Moment hierarchy for a compass–Γ-type model on the square-octagon lattice, K = (1, 1), Γ = 0.5

Spins 1/2 with Pauli matrices σ = (X, Y, Z) sit on the infinite square-octagon lattice (4.8²). Its 2D cell has four sites (A1 to A4), and A4(1,0) is A4 shifted by (1,0) cells. Each cell's six bonds form two symmetry classes:
class 1, K₁ = 1: x-bonds A1–A2, A3–A4; y-bonds A1–A4, A2–A3 (making squares)
class 2, K₂ = 1: x-bond A2–A4(1,0); y-bond A1–A3(0,−1) (making dimers)
H = Σ K σᵞᵢσᵞⱼ + Γ Σ (σᵅᵢσᵝⱼ + σᵝᵢσᵅⱼ) counts each bond once, with Γ = 0.5. Here γ is the bond's own axis, and α and β are the other two. Bound the ground-state energy per site, e.

Bounds and proved ranges are rounded outwards (lower ends down, upper ends up). Gaps and percentages come from the printed numbers.

Let k₁, k₂ be the means of ⟨σᵞσᵞ⟩ over each class and g₁, g₂ those of ⟨σᵅσᵝ + σᵝσᵅ⟩ over each class. Then e = k₁ + 0.5 k₂ + 0.5 g₁ + 0.25 g₂. A symmetry that permutes the bonds' axes permutes X, Y and Z with them, by a rotation that includes time reversal if the permutation is odd. One bond is diagonal in Bell states, with levels −1, −1, 0, 2. Term by term, e ≥ −(3/2) × 1 = −1.5000.

Any state bounds e from above. These repeat a unit along the given cell vectors, perhaps with commuting or disjoint gates on top, so that interval arithmetic can evaluate them on the infinite lattice.
optimized unit | repeated by | e ≤
eight unentangled spins | (1,1) (1,−1) | −1.0405
eight spins with 12 commuting gates exp(−iθSᶻSᶻ), one a bond, in local axes | (1,1) (1,−1) | −1.0629
one 16-site cluster | (2,0) (0,2) | −1.0649
one 16-site cluster joined by three 4-site gates | (2,−2) (1,1) | −1.0689

The matrix ⟨P†Q⟩ over any list of operators is positive semidefinite in every state. A ground state averaged over symmetries keeps its energy, so entries can be equated under translations and 4 point operations, and many vanish or coincide by spin symmetries and time reversal. Optimizing over the remaining entries, or moments, is a semidefinite program, whose dual certificate is verified in interval arithmetic. The list is centred on A1, with 1 included, and reach is the sum of an operator's sites' distances from the centre, in bonds. For example, with A1, A2, A4, A3(0,−1) as sites 0 to 3, the matrix's real part includes
P \ Q | X₀ | X₁ | Z₂ | iZ₀Y₃ | iZ₀Z₁
X₀ | 1 | k₁ | ⟨X₀Z₂⟩ | k₂ | ⟨Y₀Z₁⟩
X₁ | k₁ | 1 | ⟨X₁Z₂⟩ | 0 | ⟨X₀Z₂⟩
Z₂ | ⟨X₀Z₂⟩ | ⟨X₁Z₂⟩ | 1 | 0 | 0
iZ₀Y₃ | k₂ | 0 | 0 | 1 | ⟨Z₁Y₃⟩
iZ₀Z₁ | ⟨Y₀Z₁⟩ | ⟨X₀Z₂⟩ | 0 | ⟨Z₁Y₃⟩ | 1

rung | operators added (how many) | moments | e ≥ | relative gap to −1.0689 | uncertified k₁, k₂, g₁, g₂ | seconds
1 | X, Y, Z to reach 1 (12); H's own bond strings to reach 1 (9) | 39 | −1.1947 | 12% | −0.64, −0.68, −0.30, −0.26 | <0.1
2 | X, Y, Z to reach 2 (27) | 132 | −1.1947 | 12% | −0.64, −0.68, −0.30, −0.26 | <0.1
3 | other Pauli strings on bonds to reach 1 (18) | 132 | −1.1232 | 5.1% | −0.57, −0.63, −0.31, −0.33 | <0.1
4 | products of spins two steps apart to reach 2 (72) | 975 | −1.1016 | 3.1% | −0.54, −0.61, −0.33, −0.34 | 0.6
5 | three-spin products to reach 2 (81) | 975 | −1.0953 | 2.5% | −0.54, −0.61, −0.34, −0.34 | 0.8
6 | X, Y, Z to reach 3 (51); H's own bond strings to reach 5 (54); other Pauli strings on bonds to reach 3 (54) | 5721 | −1.0841 | 1.4% | −0.51, −0.58, −0.38, −0.37 | 47
Three-spin products live on connected triples.

Starting from rung 5's −1.0953, each group of operators is either dropped or extended by one shell, and the extensions' gains were used to choose rung 6:
operators | e ≥ if dropped | next reach (how many) | moments | e ≥ if extended
X, Y, Z | −1.0957 | 3 (51) | 3060 | −1.0907
H's own bond strings | −1.0953 | 3 (27) | 1638 | −1.0915
other Pauli strings on bonds | −1.0955 | 3 (54) | 2436 | −1.0883
products of spins two steps apart | −1.1109 | not run | – | –
three-spin products | −1.1016 | not run | – | –
Dropping products of spins two steps apart costs most, 0.0156 or 59% of that rung's gap. Of the extensions that were run, that of other Pauli strings on bonds gains most, 0.007 or 27% of that rung's gap. Adding other Pauli strings on bonds gained 0.0715 at first, but only 0.0002 of that is lost by dropping them now.

Rung 6 raises the −1.5000 found by hand to −1.0841, with a separate certificate that isn't printed. So −1.0841 ≤ e ≤ −1.0689, which is 0.0284 to 0.0436 below the unentangled state's −1.0405. Diagonalizing 16 sites with periods (2,0) (0,2) gives an uncertified −1.0713. Minimizing and maximizing a mean under rung 5 and e ≤ −1.0689 bounds it too.
symmetry-averaged mean | rung 6, uncertified | best trial state | proved range
k₁ | −0.511 | −0.465 | −0.630 to −0.408
k₂ | −0.584 | −0.534 | −0.751 to −0.406
g₁ | −0.380 | −0.463 | not run
g₂ | −0.365 | −0.423 | −0.559 to −0.144

At other values of Γ, rung 5 and a state with commuting gates, its repeating unit and angles chosen afresh for each row, give these bounds, beside the rung's uncertified means:
Γ | e ≥ | e ≤ | relative gap | k₁ | k₂ | g₁ | g₂
−0.1 | −0.9830 | −0.8893 | 11% | −0.63 | −0.70 | 0.05 | 0.07
0.1 | −0.9830 | −0.8893 | 11% | −0.63 | −0.70 | −0.05 | −0.07
0.3 | −1.0193 | −0.9424 | 8.2% | −0.60 | −0.67 | −0.17 | −0.21
0.7 | −1.2270 | −1.2198 | 0.59% | −0.43 | −0.48 | −0.54 | −0.51
0.9 | −1.4025 | −1.4019 | 0.043% | −0.36 | −0.38 | −0.64 | −0.62
1.3 | −1.8197 | −1.8140 | 0.31% | −0.25 | −0.20 | −0.74 | −0.79